Three protons and five neutrons in the 0g9/2 shell with a Gaussian force: bounds on the lowest T = 1 level

Three protons and five neutrons occupy one j = 9/2 orbit, a finite basis of 20 states, as in the simplest model of ⁸⁸Tc on a ⁸⁰Zr core. In MeV,
H = −2 n₀ − 0.89 n₁ − 0.41 n₂ − 0.48 n₃ − 0.22 n₄ − 0.43 n₅ − 0.13 n₆ − 0.56 n₇ − 0.07 n₈ − 1.25 n₉,
where n_J counts the pairs of angular momentum J = 0, …, 9 (isospin 1 for even J, 0 for odd). The pair energies come, scaled and rounded, from an attraction ∝ exp(−r²/μ²) in even partial waves, and a repulsion half as strong in odd ones, with μ = 0.5 in units of the oscillator length. Bound E, the lowest of the 1,204 levels with isospin T = 1 and any total spin I.

Bounds are rounded outwards (lower ones down, upper ones up), and the certificate's collected terms down. Gaps and percentages come from the printed numbers.

⟨H⟩ depends only on the mean n_J ≥ 0, so minimizing it under any conditions that every state obeys bounds E from below. There are 8·7/2 = 28 pairs, so E ≥ 28·(−2) = −56. Written as a sum over pairs, T² fixes Y = n₀ + n₂ + n₄ + n₆ + n₈ at T(T + 1)/2 + 3·8·6/8 = 19. These sum rules give −49.25, at n₀ = 19 and n₉ = 9.

The square of the rank-k multipole operator (k = 1, …, 9) can't be negative. Recoupled into pairs, it is G_k = 8 + 2 Σ R_k(J) n_J ≥ 0, with R_k(J) = −10(−1)^J{9/2 9/2 J; 9/2 9/2 k} (a 6j symbol). The isovector one (k ≥ 1) is G′_k = 24 + 2 (Σ_(J even) − 3 Σ_(J odd)) R_k(J) n_J ≥ 0. The SO(5) quasi-spin Casimir gives n₀ = [(8 − v)(18 − v)/4 + t(t + 1) − 2]/10 at seniority v and reduced isospin t. State counting allows (v, t) = (2, 1), (2, 0), (4, 2), (4, 1) and (6, 2), with n₀ = 12/5, 11/5, 9/5, 7/5 and 1, and three more, down to 0, so n₀ ≤ 12/5.

Of these 19 inequalities the minimum violates eleven. Each step imposes the violated one that raises the bound most. Only the closest runners-up are named, and bounds come from the unrounded minima.
1. Imposing n₀ ≤ 12/5 gives E ≥ −22.86, at n₀ = 12/5, n₂ = 83/5 and n₉ = 9. In its place, G₅ (which was −29) would give −31.20, G₉ (which was −30) would give −31.58 and G₇ (which was −30) would give −33.21.
2. G₉ = 8 − (92378 n₀ − 75582 n₁ + 50388 n₂ − 27132 n₃ + 11628 n₄ − 3876 n₅ + 969 n₆ − 171 n₇ + 19 n₈ − n₉)/46189 is −14.9 there. Imposing G₉ ≥ 0 gives E ≥ −19.58, at n₀ = 12/5, n₁ = 9, n₂ = 983/60 and n₄ = 13/60. In its place, G′₁ (which was −54) would give −21.03, G₁ (which was −11) would give −21.43 and G′₃ (which was −8.2) would give −22.39.
3. G₁ = 8 − (198 n₀ + 190 n₁ + 174 n₂ + 150 n₃ + 118 n₄ + 78 n₅ + 30 n₆ − 26 n₇ − 90 n₈ − 162 n₉)/99 is −43.1 there. Imposing G₁ ≥ 0 gives E ≥ −19.38, at n₀ = 12/5, n₁ ≈ 0.194, n₄ ≈ 13.73, n₆ ≈ 2.87 and n₉ ≈ 8.81. In its place, G₈ (which was −1.5) would give −19.49.
4. G′₁ = 24 − (198 n₀ − 570 n₁ + 174 n₂ − 450 n₃ + 118 n₄ − 234 n₅ + 30 n₆ + 78 n₇ − 90 n₈ + 486 n₉)/99 is −40.2 there. Imposing G′₁ ≥ 0 gives E ≥ −18.78, at n₀ = 12/5, n₁ ≈ 3.017, n₂ ≈ 7.082, n₄ ≈ 1.621, n₈ ≈ 7.897 and n₉ ≈ 5.983. In its place, G₇ (which was −5.5) would give −19.17.
5. G₃ = 8 − (6006 n₀ + 4550 n₁ + 2093 n₂ − 555 n₃ − 2429 n₄ − 2709 n₅ − 1120 n₆ + 1568 n₇ + 2940 n₈ − 1764 n₉)/3003 is −9.21 there. Imposing G₃ ≥ 0 gives E ≥ −18.09, at n₀ = 12/5, n₁ ≈ 3.02, n₂ ≈ 2.45, n₄ ≈ 7.51, n₈ ≈ 6.65 and n₉ ≈ 5.98. In its place, G′₉ (which was −3.7) would give −18.46.
6. G′₂ = 24 + (66 n₀ − 174 n₁ + 43 n₂ − 69 n₃ + n₄ + 57 n₅ − 32 n₆ + 96 n₇ − 12 n₈ − 108 n₉)/33 is −5.69 there. Imposing G′₂ ≥ 0 gives E ≥ −17.75, at n₀ = 12/5, n₁ ≈ 2.49, n₂ ≈ 3.12, n₄ ≈ 6.65, n₅ ≈ 0.770, n₈ ≈ 6.83 and n₉ ≈ 5.74. In its place, G₅ (which was −0.13) would give −18.06.
7. G₅ = 8 − (858 n₀ + 338 n₁ − 247 n₂ − 387 n₃ − 17 n₄ + 339 n₅ + 104 n₆ − 376 n₇ + 204 n₈ − 36 n₉)/429 is −0.077 there. Imposing G₅ ≥ 0 gives E ≥ −17.74, at n₀ = 12/5, n₁ ≈ 2.47, n₂ ≈ 3.14, n₃ ≈ 0.0418, n₄ ≈ 6.63, n₅ ≈ 0.749, n₈ ≈ 6.83 and n₉ ≈ 5.74.
Now all 19 hold, and G₉ is no longer tight. For a certificate, subtract the conditions with rounded multipliers, collect terms, and give all 28 pairs the lowest coefficient:
H ≥ H − 1.266 (12/5 − n₀) − 0.09567 G₁ − 0.1059 G′₁ − 0.1223 G₃ − 0.05936 G′₂ − 0.06086 G₅ − 0.6867 (Y − 19)
≥ 3.8120 − 0.7700 n₀ − 0.7699 n₁ − 0.7696 n₂ − 0.7698 n₃ − 0.7696 n₄ − 0.7697 n₅ − 0.7290 n₆ − 0.6639 n₇ − 0.7697 n₈ − 0.7694 n₉
≥ 3.8120 − 28·0.7700 ≥ −17.75. The unrounded certificate, which isn't printed, proves the stronger −17.74.
Leaving out one group at a time, the linear program falls to −19.17 without the G′_k, to −18.74 without seniority and to −18.43 without the odd-rank G_k, and can spare the even-rank G_k.

Trial states in this sector bound E from above. The best T = 1 vector in 1,810 determinants (90 ms), with n_J ≈ 2.20, 0.86, 2.30, 0.93, 3.34, 1.35, 4.53, 2.01, 6.63, 3.85, gives E ≤ −14.86. The best vector's excess of 2.89 MeV over −17.75 comes from the certificate's terms (multiplier times value in the unrounded state), led by 0.1059·8.15 for G′₁ (30%), 0.05936·13.8 for G′₂ (28%), 0.09567·2.91 for G₁ (10%), 1.266·0.198 for (12/5 − n₀) (9%) and 0.1061·2.01 for n₇ (7%).

For O of the form a†a†a† (T1) or a†a†a (T2), the three-body terms of O†O + OO† ≥ 0 cancel, which leaves 49 matrix conditions on the n_J, of size ≤ 10. Step 7 violates 30, above all T2 at rank 7/2 and isospin 1/2. That one implies −28 n₀ − 16 n₁ + 28 n₂ + 87 n₃ + 20 n₅ + 13 n₆ + 71 n₇ − 7 n₈ − 28 n₉ ≥ 0, where step 7 has −209, and this cut alone gives −17.47. With all 49, a minimum (uncertified) has n_J ≈ 2.40, 1.38, 3.22, 1.00, 4.36, 0.91, 2.88, 1.06, 6.14, 4.64.
conditions | E ≥ | gap | time
sum rules | −49.25 | 843% | <1 ms
linear program | −17.74 | 71% | 2 ms
+ T1 | −17.55 | 66% | 40 ms
+ T2 | −16.39 | 38% | 0.1 s
Gaps to the upper bound are shares of the 4.08 MeV of binding below −10.78, the mean energy of all T = 1 states. So −16.39 ≤ E ≤ −14.86 MeV, with the lower bound from the T2 row, whose own certificate isn't printed.

At fixed I, Σ J(J + 1) n_J is fixed too, and each spin gets its own two lower bounds and upper bound. Here are eight of them.
I | levels | linear program | + T1, T2 | E ≤
0 | 8 | −16.88 | −15.62 | −13.56
1 | 39 | −17.45 | −16.14 | −14.15
2 | 53 | −17.72 | −16.37 | −14.62
3 | 79 | −17.42 | −16.11 | −14.21
4 | 86 | −17.67 | −16.31 | −14.73
5 | 103 | −17.36 | −16.04 | −14.30
6 | 102 | −17.58 | −16.21 | −14.83
7 | 109 | −17.27 | −15.94 | −14.39
The lowest T = 1 level lies at or below −14.86. Run on all 24 possible spins, listed or not, the linear program leaves I ≤ 15 for it, the least bound among the rest being −14.82 at I = 16. Adding T1 and T2 leaves I = 0, 1, 2, 3, 4, 5, 6, 7, 8, 9, 10 or 12, the least bound among the rest being −14.82 at I = 16, where only the linear program was run. The least of all the spins' bounds, at I = 2, sharpens the result to E ≥ −16.37 MeV.